Building the Kantorovich potential of three electrons on 6 sites of a kagome lattice

A finite lattice model has three electrons, at most one per site. Along two unit vectors at 60°, the sites are A (1,0), B (3,0), C (0,1), D (2,1), E (0,2), F (0,3):

   A   B
  C   D
   E
    F

The Coulomb pair energy 60/r is rounded to w = 60, 35, 30, 23, 20 at squared distances r² = 1, 3, 4, 7, 9. The mean occupations are ρ = A 0.5, B 0.2, C 0.6, D 0.7, E 0.7, F 0.3. A plan is a mixture of configurations (lists of occupied sites) with these means, and V is the least mean repulsion of any plan. No quantum state with these occupations has less.

The pair energies are
   B  C  D  E  F
A 30 60 35 35 23
B    23 60 23 20
C       30 60 30
D          35 30
E             60

Given any potential u on the sites, call a configuration's repulsion minus its sum of u its net energy. If c is the lowest of the 20 net energies, averaging gives V ≥ c + Σ u_i ρ_i. Start from the Fermi–Amaldi potential, 2/3 of Σ_{j≠i} w_ij ρ_j, rounded: u = A 65, B 62, C 71, D 54, E 67, F 64. The lowest is BCF, with c = 73 − 62 − 71 − 64 = −124, so V ≥ −124 + 191.4 = 67.4.

If every lowest configuration has at most k electrons in a set S, but ρ(S) > k, raising u on S by δ gains δ(ρ(S) − k), until a fuller configuration ties. Each step scans many sets for an S with a large gain. It lists the configurations that are lowest, then one that ties with them soonest and its present net energy. A site written twice counts double, and is raised by 2δ.
1. S = ACDE has ρ = 2.5 but gets 1 from BCF. ABE has 2 there, at 88 − 65 − 62 − 67 = −106, so δ = 18. Now u = (83, 62, 89, 72, 85, 64), c = −142, V ≥ 94.4.
2. S = CDE has ρ = 2 but gets 1 from ABE, BCF. ADE has 2 there, at 105 − 83 − 72 − 85 = −135, so δ = 7. Now u = (83, 62, 96, 79, 92, 64), c = −149, V ≥ 101.4.
3. S = ACEF has ρ = 2.1 but gets 2 from ABE, ADE, BCF, CDF. ACF has 3 there, at 113 − 83 − 96 − 64 = −130, so δ = 19. Now u = (102, 62, 115, 79, 111, 83), c = −187, V ≥ 103.3.
4. S = CE has ρ = 1.3 but gets 1 from ABE, ACF, ADE, BCF, CDF. BCE has 2 there, at 106 − 62 − 115 − 111 = −182, so δ = 5. Now u = (102, 62, 120, 79, 116, 83), c = −192, V ≥ 104.8.
5. S = ACCDE has ρ = 3.1 but gets at most 3 from ABE, ACF, ADE, BCE, BCF, CDF. CDE has 4 there, at 125 − 120 − 79 − 116 = −190, so δ = 2. Now u = (104, 62, 124, 81, 118, 83), c = −198, V ≥ 105.

The lowest configurations can now be mixed into ρ, and such a plan attains the bound:
probability | configuration | repulsion | sum of u
0.4 | ADE | 35 + 35 + 35 = 105 | 303
0.2 | BCE | 23 + 23 + 60 = 106 | 304
0.2 | CDF | 30 + 30 + 30 = 90 | 288
0.1 | ACF | 60 + 23 + 30 = 113 | 311
0.1 | CDE | 30 + 60 + 35 = 125 | 323
Hence V = 0.4·105 + 0.2·106 + 0.2·90 + 0.1·113 + 0.1·125 = 105, which is 38.78 below the mean field, Σ_{i<j} w_ij ρ_i ρ_j = 143.78. Relative to that 38.78, the gap was 97% initially, 27% after step 1, 4.4% after step 3 and 0.52% after step 4.